Exactly solvable pieces for the spin-2 Heisenberg model on the body-centred tetragonal lattice, J = (2/3, 1)

Spins 2 sit on the infinite body-centred tetragonal lattice (square layers, each over the squares' centres of the last). Its 3D cell has one site (A), and A(0,0,1) is A shifted by (0,0,1) cells. Each cell's six bonds form two symmetry classes:
class 1, J₁ = 2/3: A–A(0,0,1), A–A(1,−1,0) (in a layer, making sheets)
class 2, J₂ = 1: A–A(1,0,0), A–A(0,1,0), A–A(1,0,1), A–A(0,1,1) (between layers, making a connected net)
H = Σ J Sᵢ·Sⱼ counts each bond once, with ħ = 1. Bound the ground-state energy per site, e.

Decimal bounds are rounded outwards (lower ones down, upper ones up). Gaps and percentages come from the printed numbers.

Let cₖ be the mean of ⟨S·S⟩ over class k. The classes have 2 and 4 bonds per site, so e = (4/3)c₁ + 4c₂. An operator inequality on a small piece, averaged over its symmetry copies, constrains c₁ and c₂ in any state. Minimizing e under such constraints gives a lower bound. A piece's sites are numbered as listed, and a sum of spins shares its letter with its quantum number.

Single bonds allow −6 ≤ c₁, c₂ ≤ 4, so e ≥ −32, with the optimum c = (−6, −6).

Stars.
(a) On the eight-arm star {A, A(1,0,0), A(−1,0,0), A(0,1,0), A(0,−1,0), A(1,0,1), A(−1,0,−1), A(0,1,1), A(0,−1,−1)}, K = S₂+…+S₉ and T = S₁+K give S₁·K = (1/2)T(T+1) − (1/2)K(K+1) − 3, with minimum −34 at (K, T) = (16, 14) (next −32 at (15, 13), then −30 at (14, 12)). Its eight bonds of class 2 give 8c₂ ≥ −34, which the last optimum's −48 violates.
(b) On the twelve-arm star {A, A(1,0,0), A(−1,0,0), A(0,1,0), A(0,−1,0), A(0,0,1), A(0,0,−1), A(1,−1,0), A(−1,1,0), A(1,0,1), A(−1,0,−1), A(0,1,1), A(0,−1,−1)}, K = S₂+…+S₁₃ and T = S₁+K give S₁·K = (1/2)T(T+1) − (1/2)K(K+1) − 3, with minimum −50 at (K, T) = (24, 22) (next −48 at (23, 21), then −46 at (22, 20)). Its four class-1 and eight class-2 bonds give 4c₁ + 8c₂ ≥ −50, which the last optimum's −72 violates.
By (a) and (b), e = (1/6)(8c₂) + (1/3)(4c₁ + 8c₂) ≥ −17/3 − 50/3 = −67/3, now at c = (−4, −17/4).

Simplices.
(c) On the tetrahedron {A, A(1,0,0), A(0,1,0), A(0,0,−1)}, T = S₁+S₂+S₃+S₄ gives S₁·S₂ + S₁·S₃ + S₁·S₄ + S₂·S₃ + S₂·S₄ + S₃·S₄ = (1/2)T(T+1) − 12, with minimum −12 at T = 0 (next −11 at 1, then −9 at 2). Its bonds 1–4, 2–3 (class 1) and 1–2, 1–3, 2–4, 3–4 (class 2) give 2c₁ + 4c₂ ≥ −12, which the last optimum's −25 violates.
By (a) and (c), e = (1/6)(8c₂) + (2/3)(2c₁ + 4c₂) ≥ −17/3 − 8 = −41/3, now at c = (5/2, −17/4).

Complete multipartite pieces gain nothing, as c = (5/2, −17/4) still satisfies all 5 inequalities kept for these pieces, which aren't listed here.

Pieces with weighted inner bonds.
(d) On the 6-site piece {A, A(0,0,1), A(−1,0,0), A(0,−1,0), A(1,0,1), A(0,1,1)}, K = S₃+S₄, L = S₅+S₆, M = K+L and T = S₁+S₂+M give S₁·S₂ + S₁·M + S₂·M + S₅·S₆ + S₃·S₄ = (1/2)T(T+1) − (1/2)M(M+1) + (1/2)L(L+1) + (1/2)K(K+1) − 18, with minimum −24 at (K, L, M, T) = (3, 3, 6, 2), (3, 4, 7, 3) and (4, 4, 8, 4) (next −23 at (2, 3, 5, 1) and (2, 4, 6, 2)), up to swapping like groups of sites. Its three class-1 and eight class-2 bonds give 3c₁ + 8c₂ ≥ −24, which the last optimum's −53/2 violates.
(e) On the four-triangle windmill {A, A(1,0,0), A(1,0,1), A(−1,0,0), A(−1,0,−1), A(0,1,0), A(0,1,1), A(0,−1,0), A(0,−1,−1)}, K = S₂+S₃, L = S₄+S₅, M = S₆+S₇, N = S₈+S₉, P = K+L+M+N and T = S₁+P give 2S₁·P + S₈·S₉ + S₆·S₇ + S₄·S₅ + S₂·S₃ = T(T+1) − P(P+1) + (1/2)N(N+1) + (1/2)M(M+1) + (1/2)L(L+1) + (1/2)K(K+1) − 30, with minimum −52 at (K, L, M, N, P, T) = (3, 3, 3, 3, 12, 10), (3, 3, 3, 4, 13, 11), (3, 3, 4, 4, 14, 12), (3, 4, 4, 4, 15, 13) and (4, 4, 4, 4, 16, 14) (next −51), up to swapping like groups of sites. Its four class-1 and eight class-2 bonds, counted with their weights, give 4c₁ + 16c₂ ≥ −52, which the last optimum's −58 violates.
By (d) and (e), e = (1/3)(3c₁ + 8c₂) + (1/12)(4c₁ + 16c₂) ≥ −8 − 13/3 = −37/3, now at c = (2, −15/4).

Trial states give upper bounds.
Put A up, reversing with each step along the first or second axis. Then 0 of 2 and 4 of 4 bonds are antiparallel, so c = (4, −4) and e ≤ −32/3 < −10.6666.
On each antiparallel bond, with i up and j down, now apply exp(−2iθ SˣᵢSʸⱼ), and write s = sin θ, u = cos θ. These gates commute, and a partner of spin S shortens a site's mean spin by u^(2S). Summing 2S over a site's partners gives m = 32. With g = uᵐ⁻¹, a gated bond's ⟨S·S⟩ is multiplied by gᵢgⱼ + s(gᵢ + gⱼ), and any other's by u^(2S) for each partner that its ends don't share:
  c₁ = 4u³²
  c₂ = −4u⁶² − 8su³¹
At s = 0.04, c ≈ (3.89882, −4.11844) and e ≤ −11.2753.

Each row keeps the pieces above it, except in the last column. Gaps run from the exact fractions above to the −11.2753 of the gated state, relative to its magnitude.
pieces added | inequalities kept for these pieces (the strongest for each left side) | e ≥ | gap | e ≥ from these and single bonds
single bonds | 4 | −32.0000 | 184% | −32.0000
stars | 7 | −22.3334 | 98% | −22.3334
simplices | 1 | −13.6667 | 21% | −14.6667
complete multipartite pieces | 5 | −13.6667 | 21% | −24.0000
pieces with weighted inner bonds | 148 | −12.3334 | 9.4% | −12.3334
The last column also rests on:
  4c₁ + 4c₂ ≥ −36, from equal weights on the complete bipartite graph of 2 + 4 sites {A, A(1,0,0), A(0,1,0), A(0,0,−1), A(1,−1,0), A(1,0,1)}
  8c₂ ≥ −36, from equal weights on the complete bipartite graph of 2 + 4 sites {A, A(0,0,1), A(−1,0,0), A(0,−1,0), A(1,0,1), A(0,1,1)}
  for simplices, e = (2/3)(−c₁) + (2c₁ + 4c₂) ≥ −8/3 − 12 = −44/3
  for complete multipartite pieces, e = (1/3)(4c₁ + 4c₂) + (1/3)(8c₂) ≥ −12 − 12 = −24
Of the inequalities kept in all rows together, 154 aren't printed above, as no bound in the table needs them.

So −12.3334 ≤ e ≤ −11.2753. The gated state leaves slack 2.7489 in (d) and 1.7002 in (e). Multiplied by 1/3 and 1/12, that is 87% and 13% of the gap of 1.0581. With e ≤ −11.2753, single bonds and the lettered inequalities force c₁ ≥ −1.088; −4.250 ≤ c₂ ≤ −2.456.

Varying J₁ alone also uses:
  4c₁ ≥ −18, from equal weights on the four-arm star {A, A(0,0,1), A(0,0,−1), A(1,−1,0), A(−1,1,0)}
  8c₁ + 10c₂ ≥ −42, from weights 3 (1–2, 1–3, 1–4, 1–5) and 2 (3–4, 3–5, 4–5) on the 5-site piece {A, A(0,0,1), A(1,0,0), A(0,1,0), A(0,0,−1)}
  44c₁ + 86c₂ ≥ −252, from weights 14 (1–2, 3–4, 5–6) and 11 (1–3, 1–4, 1–5, 1–6, 2–3, 2–4, 2–5, 2–6) on the 6-site piece {A, A(1,0,0), A(0,1,0), A(0,0,−1), A(1,−1,0), A(1,0,1)}
  42c₁ + 88c₂ ≥ −252, from weights 14 (1–2, 3–4, 5–6) and 11 (1–3, 1–4, 1–5, 1–6, 2–3, 2–4, 2–5, 2–6) on the 6-site piece {A, A(0,0,1), A(−1,0,0), A(0,−1,0), A(1,0,1), A(0,1,1)}
The bound is then a broken line:
J₁ | optimal c | e ≥
0 to 1/2 | (4, −17/4) | −17 + 8J₁
1/2 to 3/4 | (2, −15/4) | −15 + 4J₁
3/4 to 21/22 | (4/3, −7/2) | −14 + (8/3)J₁
21/22 to 44/43 | (−126/65, −126/65) | −504/65 − (252/65)J₁
44/43 to 8/5 | (−273/62, −21/31) | −84/31 − (273/31)J₁
8/5 to 2 | (−9/2, −3/5) | −12/5 − 9J₁